First stop band of a dielectric stack of two layers

An infinite stack of period 1 has thicknesses d = 0.2 and 0.8 and permittivities ε = 2.25 and 9. Let ν be the period over the vacuum wavelength, and λ = (2πν)². At normal incidence −(p u′)′ = λ w u, with p = 1 and w = ε. Bound the edges ν₁ and ν₂ of the first gap.

Bounds are rounded outwards (lower ones down, upper ones up). Percentages come from the printed numbers, and those after “at least” are rounded down.

The edges are the two lowest antiperiodic eigenvalues λⱼ = 1/xⱼ, and by Hadamard's theorem the period's transfer matrix has (2 + tr T)/4 = Π(1 − λxⱼ). A layer with r = d/p, m = wd and φ² = λrm multiplies (u, pu′) by [[cos φ, r sin φ/φ], [−λm sin φ/φ, cos φ]]. The running product T is a power series with exact rational coefficients, shown here cut short and rounded:

through layer | r | m | T₁₁ | T₁₂ | T₂₁ | T₂₂
1 | 0.2 | 0.45 | 1 − 0.045λ + 0.0003375λ² | 0.2 − 0.003λ | −0.45λ + 0.00675λ² | 1 − 0.045λ + 0.0003375λ²
2 | 0.8 | 7.2 | 1 − 3.285λ + 1.8633λ² | 1 − 1.383λ | −7.65λ + 8.5388λ² | 1 − 4.365λ + 2.9163λ²

The full, unrounded product has
(2 + tr T)/4 ≈ 1 − 1.9125 λ + 1.1949188 λ² − 0.29522728 λ³ + 0.038815150 λ⁴ − 0.0031627885 λ⁵ + …

The xⱼ are the Green's operator's eigenvalues, all positive, and Newton's identities give its traces sₙ = Σ xⱼⁿ:
s₁ = Σr Σm/4 = 1×7.65/4 = 1.9125
s₂ ≈ 1.9125 s₁ − 1.1949188 × 2 ≈ 1.2678187
s₃ ≈ 1.9125 s₂ − 1.1949188 s₁ + 0.29522728 × 3 ≈ 1.0251029
s₄ ≈ 1.9125 s₃ − 1.1949188 s₂ + 0.29522728 s₁ − 0.038815150 × 4 ≈ 0.85493047
s₅ ≈ 1.9125 s₄ − 1.1949188 s₃ + 0.29522728 s₂ − 0.038815150 s₁ + 0.0031627885 × 5 ≈ 0.72601443

Since x₁ ≤ s₁, ν₁ ≥ 0.115 (Lyapunov, Krein). The ratio sₙ/sₙ₋₁ bounds x₁ from below, being a weighted mean of the xⱼ. Likewise the roots of (s₃ − xs₂)(s₅ − xs₄) = (s₄ − xs₃)² are Ritz values, and bound x₁ and x₂ from below. From these s₂ to s₅, x² − 1.332783x + 0.4032981 ≈ 0, so x₁ ≥ 0.86833 and x₂ ≥ 0.464. Each leaves less of s₅ for the other: x₁⁵ + x₂⁵ ≤ s₅, with x₂ ≤ x₁, gives x₁ ≤ 0.93235 and x₂ ≤ 0.747. The exact traces confirm all four. Without rounding, in terms of ν = 1/(2π√x), and ending at other traces, against a true gap of about 0.028518 (uncertified, from the roots of 2 + tr T):

last trace | ν₁ | ν₂ | share of the gap proved
1 | ≥ 0.115 | ≥ 0.162 | none
2 | [0.149, 0.196] | ≥ 0.178 | none
3 | [0.158, 0.177] | ≥ 0.178 | 3.51%
4 | [0.162, 0.174] | [0.180, 0.477] | 21.0%
5 | [0.1648, 0.1708] | [0.184, 0.234] | 46.3%
6 | [0.1669, 0.1682] | [0.1918, 0.2005] | 82.8%
7 | [0.16740, 0.16754] | [0.1952, 0.1966] | 97.0%
8 | [0.167456, 0.167469] | [0.19588, 0.19606] | 99.6%
9 | [0.1674611, 0.1674624] | [0.195965, 0.195990] | 99.9%

Nine traces take 9 ms and forbid 0.1674624 < ν < 0.195965, a band 16% as wide as its central frequency. By their upper bounds, the two edges supply at least 47% and 34% of s₁, and 71% and 27% of s₃. The travel time is Σ√(rm) ≈ 0.300 + 2.40, so Bragg's condition gives ν ≈ 0.185, inside the gap.